Two-electron density-matrix bounds for quintet VF at 2.6 Å, (10e, 9o)

The bond is stretched from 1.76 to 2.6 Å. H is the Coulomb Hamiltonian of 10 electrons in the 9 natural orbitals of a ⁵B₂ CASSCF/cc-pVDZ solution, with 11 inner orbitals (7 a₁, 2 b₁, 2 b₂) kept full. This finite model is defined by its integrals in double precision, and its lower bounds say nothing about the continuum.

Orbitals (C2v labels; main atomic weights; outer means beyond the valence shells):
1 (b₁), 2 (b₂): F 2pπ
3 (a₁): F 2pσ
4 (a₁): σ on V; V 4s 68%, V 3d 15%, non-valence 14%
5 (b₁): V 3dπ
6 (a₁): on V; V 3d 83%, V 4s 15%
7 (a₂): V 3dδ
8 (a₁): outer F pσ
9 (b₂): outer F pπ

The determinant Φ with occupations |222111100⟩ and unpaired spins up lies at −1042.3270 hartree. E is H's lowest quintet eigenvalue, in millihartree (mEh) from there, and −E will be called the correlation energy. How closely does each positivity condition bound E, and what does it forbid?

Energy bounds are rounded outwards (lower ones down, upper ones up). The gaps and percentages that follow come from the printed numbers, and are rounded down where marked ≥.

⟨H⟩ is linear in the one- and two-electron density matrices (the moments), so its minimum under conditions that every state obeys is a lower bound, here certified in interval arithmetic. The minimizing moments are called the optimum. With annihilators a, occupations n = a†a and their total N, ⟨B†B⟩ ≥ 0 for any linear combination B of monomials aa (D), a†a† (Q) or a†a (G). For aaa (T1) or a†aa (T2), the three-electron terms cancel in ⟨B†B + BB†⟩ ≥ 0. With S_z = S = 2, the sum rules are ⟨X(N↑ − 7)⟩ = ⟨X(N↓ − 3)⟩ = ⟨XS₊⟩ = 0 for X = 1 or a†a. They fix 21 ↑↑, 21 ↑↓ and 3 ↓↓ electron pairs, and 1, 12 and 15 hole pairs. The 1,279 distinct moments fill blocks of these sizes.
operators | A₁ | A₂ | B₁ | B₂
D, Q, ΔS_z = 0 | 25 | 16 | 20 | 20
D, Q, ΔS_z = ±1 | 8 | 8 | 10 | 10
G, ΔS_z = 0 | 50 | 32 | 40 | 40
G, ΔS_z = ±1 | 25 | 16 | 20 | 20
T1, ΔS_z = ±1/2 | 80 | 80 | 82 | 82
T1, ΔS_z = ±3/2 | 16 | 24 | 22 | 22
T2, ΔS_z = ±1/2 | 276 | 249 | 264 | 264
T2, ΔS_z = ±3/2 | 80 | 80 | 82 | 82

H couples Φ by V = 266 mEh to a function with occupations |211111111⟩ that lies Δ = 2445 above it, so those two alone reach about Δ/2 − √(V² + Δ²/4) = −29. Full CI (670 ⁵B₂ functions) gives a state Ψ with the leading weights |222111100⟩ 0.977, |211111111⟩ 0.0087, |220111120⟩ 0.0074, |202111102⟩ 0.0042, |220211110⟩ 0.00093, |211211101⟩ 0.00053 and occupations 2.000, 1.981, 1.973, 1.001, 1.000, 1.000, 1.000, 0.026, 0.018. Ψ proves E ≤ −57.7677 and is numerically exact, so a lower bound's gap to that is its own slack. Among cheaper upper bounds, CISD (121 functions) gives −56.66, CISDT (397 functions) gives −57.13 and CISDTQ (625 functions) gives −57.7660, with excitations counted by orbital occupations.

In the ladder, Pauli caps each spin orbital at one electron. An eigenvalue is the least value of a condition's mean square over B with coefficients of norm 1, and the last column has those below −10⁻⁵ of the next two conditions, at each optimum.
conditions | E ≥ | gap | gap over −E | seconds | eigenvalues
D | −12011 | 11953.2323 | 20692% | 1.3 | Q −4.0, G −23
D+Pauli | −9637 | 9579.2323 | 16582% | 1.5 | Q −1.0, G −7.2
DQ | −1053 | 995.2323 | 1723% | 1.6 | G −1.4, T1 −0.50
DG | −60.68 | 2.9123 | 5.0% | 2.8 | Q −0.0097, T1 −0.0097
DQG | −58.762 | 0.9943 | 1.7% | 2.9 | T1 −0.00051, T2 −0.00093
DQG+T1 | −58.419 | 0.6513 | 1.1% | 5.1 | T2 −0.00035
DQG+T2 | −57.8502 | 0.0825 | 0.14% | 30 | –
DQG+T1+T2 | −57.8494 | 0.0817 | 0.14% | 34 | –

D alone lets orbital 7 [V 3dδ] hold 4.97 electrons, and Pauli closes 20% of the D gap.

The D+Pauli optimum violates Q, for example on orbital 7 [V 3dδ]. For B = a†₇↑a†₇↓, B†B = (1−n₇↑)(1−n₇↓) = 1 − n₇↑ − n₇↓ + n₇↑n₇↓ has the rounded mean 0.000 in Ψ, but −1.000 in that optimum. In all, Q closes 90% of the D+Pauli gap. Imposing this inequality alone gives E ≥ −9617, or 0.2% of the gain from Q.

The DQ optimum violates G, for example on orbitals 5 [V 3dπ] and 9 [outer F pπ]. For B = a†₉↑a₅↓, B†B = n₅↓(1−n₉↑) = n₅↓ − n₅↓n₉↑ has the rounded mean 0.000 in Ψ, but −0.697 in that optimum. In all, G closes 99.9% of the DQ gap. Imposing this inequality alone gains next to nothing. All of G on these 2 orbitals gives E ≥ −1051, or 0.2% of the gain from G.

The DG optimum violates Q, for example on orbitals 1 [F 2pπ], 3 [F 2pσ] and 8 [outer F pσ]. Take B₁ = a†₈↑a†₈↓, B₂ = a†₃↑a†₃↓ and B₃ = a†₁↑a†₁↓.
rounded mean of | Ψ | DG
B₁†B₁ = (1−n₈↑)(1−n₈↓) = 1 − n₈↑ − n₈↓ + n₈↑n₈↓ | 0.9818 | 0.9817
B₂†B₂ = (1−n₃↑)(1−n₃↓) = 1 − n₃↑ − n₃↓ + n₃↑n₃↓ | 0.0086 | 0.0086
B₃†B₃ = (1−n₁↑)(1−n₁↓) = 1 − n₁↑ − n₁↓ + n₁↑n₁↓ | 0.0001 | 0.0002
B₁†B₂ = a₈↓a₈↑a†₃↑a†₃↓ = a†₃↑a†₃↓a₈↓a₈↑ | −0.0860 | −0.0913
B₁†B₃ = a₈↓a₈↑a†₁↑a†₁↓ = a†₁↑a†₁↓a₈↓a₈↑ | −0.0088 | −0.0234
B₂†B₃ = a₃↓a₃↑a†₁↑a†₁↓ = a†₁↑a†₁↓a₃↓a₃↑ | 0.0009 | −0.0013
For B = B₁ + 6B₂ + 6B₃, the last column gives ⟨B†B⟩ = 0.9817 + 36×0.0086 + 36×0.0002 − 12×0.0913 − 12×0.0234 − 72×0.0013 = −0.1715, against 0.2222 in Ψ. In all, Q closes 66% of the DG gap. Imposing this 3×3 block alone gives E ≥ −60.38, or 16% of the gain from Q. All of Q on these 3 orbitals gives E ≥ −60.35, or 17% of that gain.

The DQG optimum violates T1, for example on orbitals 2 [F 2pπ], 3 [F 2pσ], 8 [outer F pσ] and 9 [outer F pπ]. Take B₁ = a₈↑a₃↓a₂↑ and B₂ = a₉↑a₂↓a₂↑ (braces are anticommutators).
rounded mean of | Ψ | DQG
{B₁†, B₁} = n₂↑n₃↓n₈↑ + (1−n₂↑)(1−n₃↓)(1−n₈↑) = 1 − n₂↑ − n₃↓ − n₈↑ + n₂↑n₃↓ + n₂↑n₈↑ + n₃↓n₈↑ | 0.00595 | 0.00633
{B₂†, B₂} = n₂↑n₂↓n₉↑ + (1−n₂↑)(1−n₂↓)(1−n₉↑) | 0.00024 | 0.00001
{B₁†, B₂} = [n₂↑ + (1−n₂↑)]a†₃↓a†₈↑a₉↑a₂↓ = a†₃↓a†₈↑a₉↑a₂↓ | 0.00104 | 0.00102
In the last column the cross term's size exceeds the Cauchy–Schwarz limit √(0.00633×0.00001) = 0.00025. For B = B₁ − 4B₂, ⟨B†B + BB†⟩ = 0.00633 + 16×0.00001 − 8×0.00102 = −0.00167, against 0.00147 in Ψ. In all, T1 closes 34% of the DQG gap. Imposing this 2×2 block alone gives E ≥ −58.757, or 1.5% of the gain from T1. All of T1 on these 4 orbitals gives E ≥ −58.701, or 18% of that gain.

The DQG optimum violates T2, for example on orbitals 2 [F 2pπ], 8 [outer F pσ] and 9 [outer F pπ]. Take B₁ = a†₈↑a₉↓a₂↑ and B₂ = a†₈↓a₉↓a₂↓.
rounded mean of | Ψ | DQG
{B₁†, B₁} = n₂↑(1−n₈↑)n₉↓ + (1−n₂↑)n₈↑(1−n₉↓) = n₈↑ − n₂↑n₈↑ + n₂↑n₉↓ − n₈↑n₉↓ | 0.00364 | 0.00315
{B₂†, B₂} = n₂↓(1−n₈↓)n₉↓ + (1−n₂↓)n₈↓(1−n₉↓) | 0.00054 | 0.00022
{B₁†, B₂} = −[n₉↓ + (1−n₉↓)]a†₂↑a†₈↓a₈↑a₂↓ = −a†₂↑a†₈↓a₈↑a₂↓ | −0.00099 | −0.00126
In the last column the cross term's size exceeds the Cauchy–Schwarz limit √(0.00315×0.00022) = 0.00083. For B = B₁ + 2B₂, ⟨B†B + BB†⟩ = 0.00315 + 4×0.00022 − 4×0.00126 = −0.00101, against 0.00184 in Ψ. In all, T2 closes 92% of the DQG gap. Imposing this 2×2 block alone gives E ≥ −58.751, or 1.2% of the gain from T2. All of T2 on these 3 orbitals gives E ≥ −58.705, or 6.3% of that gain.

The DQG+T1 optimum violates T2, for example on orbitals 2 [F 2pπ], 3 [F 2pσ] and 9 [outer F pπ]. Take B₁ = a†₃↑a₃↓a₂↓ and B₂ = a†₉↑a₉↓a₂↓.
rounded mean of | Ψ | DQG+T1
{B₁†, B₁} = n₂↓(1−n₃↑)n₃↓ + (1−n₂↓)n₃↑(1−n₃↓) = n₃↑ − n₂↓n₃↑ + n₂↓n₃↓ − n₃↑n₃↓ | 0.003352 | 0.003380
{B₂†, B₂} = n₂↓(1−n₉↑)n₉↓ + (1−n₂↓)n₉↑(1−n₉↓) | 0.000328 | 0.000305
{B₁†, B₂} = [n₂↓ + (1−n₂↓)]a†₃↓a†₉↑a₉↓a₃↑ = a†₃↓a†₉↑a₉↓a₃↑ | 0.001028 | 0.001051
In the last column the cross term's size exceeds the Cauchy–Schwarz limit √(0.003380×0.000305) = 0.001015. For B = B₁ − 3B₂, ⟨B†B + BB†⟩ = 0.003380 + 9×0.000305 − 6×0.001051 = −0.000181, against 0.000136 in Ψ. In all, T2 closes 87% of the DQG+T1 gap. Imposing this 2×2 block alone gains next to nothing. All of T2 on these 3 orbitals gives E ≥ −58.416, or 0.5% of the gain from T2.

The optima's moments, here and above, are uncertified. In this selection, n with no arrow counts both spins, and S is an orbital's spin.
rounded mean of | Ψ | DQG+T1+T2 | DQG+T1 | DQG | DQ
n₁ | 2.000 | 2.000 | 1.999 | 1.999 | 1.441
n₂ | 1.981 | 1.981 | 1.981 | 1.981 | 1.340
n₃ | 1.973 | 1.973 | 1.972 | 1.972 | 1.320
n₄ | 1.001 | 1.001 | 1.001 | 1.001 | 1.443
n₅ | 1.000 | 1.000 | 1.000 | 1.000 | 1.000
n₆ | 1.000 | 1.000 | 1.000 | 1.000 | 1.084
n₇ | 1.000 | 1.000 | 1.000 | 1.000 | 1.000
n₈ | 0.026 | 0.026 | 0.027 | 0.027 | 0.712
n₉ | 0.018 | 0.019 | 0.019 | 0.019 | 0.660
a†₈↑a†₈↓a₃↓a₃↑ | −0.086 | −0.086 | −0.087 | −0.088 | −0.064
a†₉↑a†₉↓a₂↓a₂↑ | −0.065 | −0.066 | −0.066 | −0.067 | −0.064
a†₈↑a†₈↓a₂↓a₂↑ | −0.011 | −0.010 | −0.010 | −0.007 | −0.002
S₆·S₇ | 0.250 | 0.250 | 0.250 | 0.250 | 0.105
S₅·S₆ | 0.250 | 0.250 | 0.250 | 0.250 | 0.104

So −57.8494 ≤ E ≤ −57.7677. CISD provably holds at least 56.66/58.762 ≥ 96.4% of the correlation energy by DQG, and 56.66/57.8494 ≥ 97.9% by DQG+T1+T2.